A local average in the lattice gas with at most two particles to a bond on the Shastry–Sutherland lattice

The infinite Shastry–Sutherland lattice has sites A, B, C and D in each cell (x,y). The bonds are A–B, A–B(−1,0), A–C, A–C(0,−1), A–D(−1,−1), B–C, B–D, B–D(0,−1), C–D, C–D(−1,0) and their translates, where a bare letter means cell 0. Each site holds n = 0 to 2 particles, and cᵢⱼ is 1 if nᵢ + nⱼ > 2 and otherwise 0. The Boltzmann weight has a factor (1 − cᵢⱼ) for each bond and (2/3)^nᵢ for each site. Bound ⟨nᵢ⟩ on site A, averaged over the lattice's symmetries, in any periodic Gibbs state.

Bounds are rounded outwards (lower ones down, upper ones up), and the gaps between them come from the printed numbers.

Averaging over lattice symmetries keeps a state Gibbs. In a Gibbs state any finite set of free sites has Boltzmann probabilities given its boundary (the Dobrushin–Lanford–Ruelle equations), but the boundary's distribution is unknown. So any quantity's average lies between its least and greatest conditional mean, and terms that average to zero by symmetry may be added to it first. The tables give these conditional means, with one boundary state for each distinct row of means, and in each ⟨X⟩ is the wanted average. Boundary states that break an exclusion, or leave the free sites no allowed state, cannot occur and are left out.

Let site 0 = A be free, with the boundary 1 = B, 2 = B(−1,0), 3 = C, 4 = C(0,−1), 5 = D(−1,−1). Take X = n₀, Y = n₀², V = (n₁² + n₂² + n₃² + n₄² + n₅²)/5 and W = (n₁ + n₂ + n₃ + n₄ + n₅)/5. By symmetry ⟨Y⟩ = ⟨V⟩ and ⟨X⟩ = ⟨W⟩.
boundary | odds 0:1:2 | X | Y | V | W | X − (9/10)(Y − V) + (9/10)(X − W) | X − (14/57)(Y − V) + (1/14)(X − W)
00000 | 9:6:4 | 14/19 | 22/19 | 0 | 0 | 34/95 | 547/1083
00001 | 3:2:0 | 2/5 | 2/5 | 1/5 | 1/5 | 0.400 | 0.365
00002 | 1:0:0 | 0 | 0 | 4/5 | 2/5 | 0.360 | 0.168
00011 | 3:2:0 | 2/5 | 2/5 | 2/5 | 2/5 | 0.400 | 0.400
00102 | 1:0:0 | 0 | 0 | 1 | 3/5 | 0.360 | 0.203
00111 | 3:2:0 | 2/5 | 2/5 | 3/5 | 3/5 | 0.400 | 0.435
00202 | 1:0:0 | 0 | 0 | 8/5 | 4/5 | 0.720 | 0.336
00211 | 1:0:0 | 0 | 0 | 6/5 | 4/5 | 0.360 | 0.238
01111 | 3:2:0 | 2/5 | 2/5 | 4/5 | 4/5 | 0.400 | 0.470
01211 | 1:0:0 | 0 | 0 | 7/5 | 1 | 0.360 | 0.272
01220 | 1:0:0 | 0 | 0 | 9/5 | 1 | 0.720 | 0.371
02220 | 1:0:0 | 0 | 0 | 12/5 | 6/5 | 1.080 | 0.504
11111 | 3:2:0 | 2/5 | 2/5 | 1 | 1 | 0.400 | 0.505
12120 | 1:0:0 | 0 | 0 | 2 | 6/5 | 0.720 | 0.406
X − (9/10)(Y − V) + (9/10)(X − W) is least at 00000, so ⟨X⟩ ≥ 34/95. X − (14/57)(Y − V) + (1/14)(X − W) is greatest at 00000, so ⟨X⟩ ≤ 547/1083.

Let sites 0 = D(−1,−1) and 1 = A be free, with the boundary 2 = B(−1,−1), 3 = B(−1,0), 4 = C(−1,−1), 5 = C(0,−1), 6 = B, 7 = C. Take X = (n₀ + n₁)/2, Y = (n₀² + n₁²)/2, V = (n₂² + n₃² + n₄² + n₅² + n₆² + n₇²)/6 and W = (n₂ + n₃ + n₄ + n₅ + n₆ + n₇)/6. By symmetry ⟨Y⟩ = ⟨V⟩ and ⟨X⟩ = ⟨W⟩.
boundary | odds 00:01:02:10:11:20 | X | Y | V | W | X − (18/19)(Y − V) + (18/19)(X − W) | X − (6/23)(Y − V) + (7/37)(X − W)
000000 | 9:6:4:6:4:4 | 6/11 | 26/33 | 0 | 0 | 6/19 | 0.443
000001 | 9:6:0:6:4:4 | 14/29 | 18/29 | 1/6 | 1/6 | 0.352 | 0.424
000002 | 9:0:0:6:0:4 | 7/19 | 11/19 | 2/3 | 1/3 | 0.485 | 0.398
000011 | 9:6:0:6:4:4 | 14/29 | 18/29 | 1/3 | 1/3 | 0.352 | 0.436
000100 | 9:6:0:6:4:0 | 2/5 | 2/5 | 1/6 | 1/6 | 0.400 | 0.383
000101 | 9:6:0:6:4:0 | 2/5 | 2/5 | 1/3 | 1/3 | 0.400 | 0.395
000102 | 3:0:0:2:0:0 | 1/5 | 1/5 | 5/6 | 1/2 | 0.516 | 0.308
000111 | 9:6:0:6:4:0 | 2/5 | 2/5 | 1/2 | 1/2 | 0.400 | 0.407
000200 | 1:0:0:0:0:0 | 0 | 0 | 2/3 | 1/3 | 6/19 | 0.111
000201 | 1:0:0:0:0:0 | 0 | 0 | 5/6 | 1/2 | 6/19 | 0.123
000202 | 1:0:0:0:0:0 | 0 | 0 | 4/3 | 2/3 | 0.632 | 0.222
000211 | 1:0:0:0:0:0 | 0 | 0 | 1 | 2/3 | 6/19 | 0.135
001102 | 3:0:0:2:0:0 | 1/5 | 1/5 | 1 | 2/3 | 0.516 | 0.320
001111 | 9:6:0:6:4:0 | 2/5 | 2/5 | 2/3 | 2/3 | 0.400 | 0.419
001202 | 1:0:0:0:0:0 | 0 | 0 | 3/2 | 5/6 | 0.632 | 0.234
001211 | 1:0:0:0:0:0 | 0 | 0 | 7/6 | 5/6 | 6/19 | 0.147
002111 | 3:2:0:0:0:0 | 1/5 | 1/5 | 7/6 | 5/6 | 0.516 | 0.332
002202 | 1:0:0:0:0:0 | 0 | 0 | 2 | 1 | 0.947 | 0.333
002211 | 1:0:0:0:0:0 | 0 | 0 | 5/3 | 1 | 0.632 | 0.246
011111 | 9:6:0:6:4:0 | 2/5 | 2/5 | 5/6 | 5/6 | 0.400 | 0.431
011211 | 1:0:0:0:0:0 | 0 | 0 | 4/3 | 1 | 6/19 | 0.159
012111 | 3:2:0:0:0:0 | 1/5 | 1/5 | 4/3 | 1 | 0.516 | 0.344
012202 | 1:0:0:0:0:0 | 0 | 0 | 13/6 | 7/6 | 0.947 | 0.344
012211 | 1:0:0:0:0:0 | 0 | 0 | 11/6 | 7/6 | 0.632 | 0.258
022202 | 1:0:0:0:0:0 | 0 | 0 | 8/3 | 4/3 | 1.263 | 1132/2553
022211 | 1:0:0:0:0:0 | 0 | 0 | 7/3 | 4/3 | 0.947 | 0.356
111111 | 9:6:0:6:4:0 | 2/5 | 2/5 | 1 | 1 | 0.400 | 0.443
111211 | 1:0:0:0:0:0 | 0 | 0 | 3/2 | 7/6 | 6/19 | 0.171
121211 | 1:0:0:0:0:0 | 0 | 0 | 2 | 4/3 | 0.632 | 0.269
X − (18/19)(Y − V) + (18/19)(X − W) is least at 000000, 000200 and five other rows, so ⟨X⟩ ≥ 6/19. X − (6/23)(Y − V) + (7/37)(X − W) is greatest at 022202, so ⟨X⟩ ≤ 1132/2553.

Using every such identity gives a linear program for the boundary states' probabilities. Each row below adds one set of free sites, which replaces any that it contains. Gaps are relative to |⟨nᵢ⟩|, which is 0.394 at the last row's midpoint.
region added | unknowns | ⟨nᵢ⟩ ≥ | ⟨nᵢ⟩ ≤ | gap | time
each single site | 48 | 0.358 | 0.460 | 26% | 0.01 s
D(−1,−1), A | 102 | 0.376 | 0.425 | 12% | 0.01 s
B(−1,0), A | 522 | 0.3914 | 0.3976 | 1.6% | 0.2 s
D(−1,−1), B(−1,0), A | 576 | 0.3921 | 0.3961 | 1.0% | 0.2 s
B(−1,0), D(−1,0), A, C | 912 | 0.3925 | 0.3955 | 0.76% | 1 s

In row 4, the range is [0.0000, 0.5455] from one region and its own symmetries alone, [0.3815, 0.4098] with identities between single sites and [0.3898, 0.3984] with those between pairs. With the weight (2/3)^(nᵢ) changed to w^(nᵢ), row 4 gives [0.2593, 0.2611] at w = 1/3, [0.3336, 0.3367] at w = 1/2, [0.4320, 0.4362] at w = 4/5 and [0.4524, 0.4565] at w = 7/8.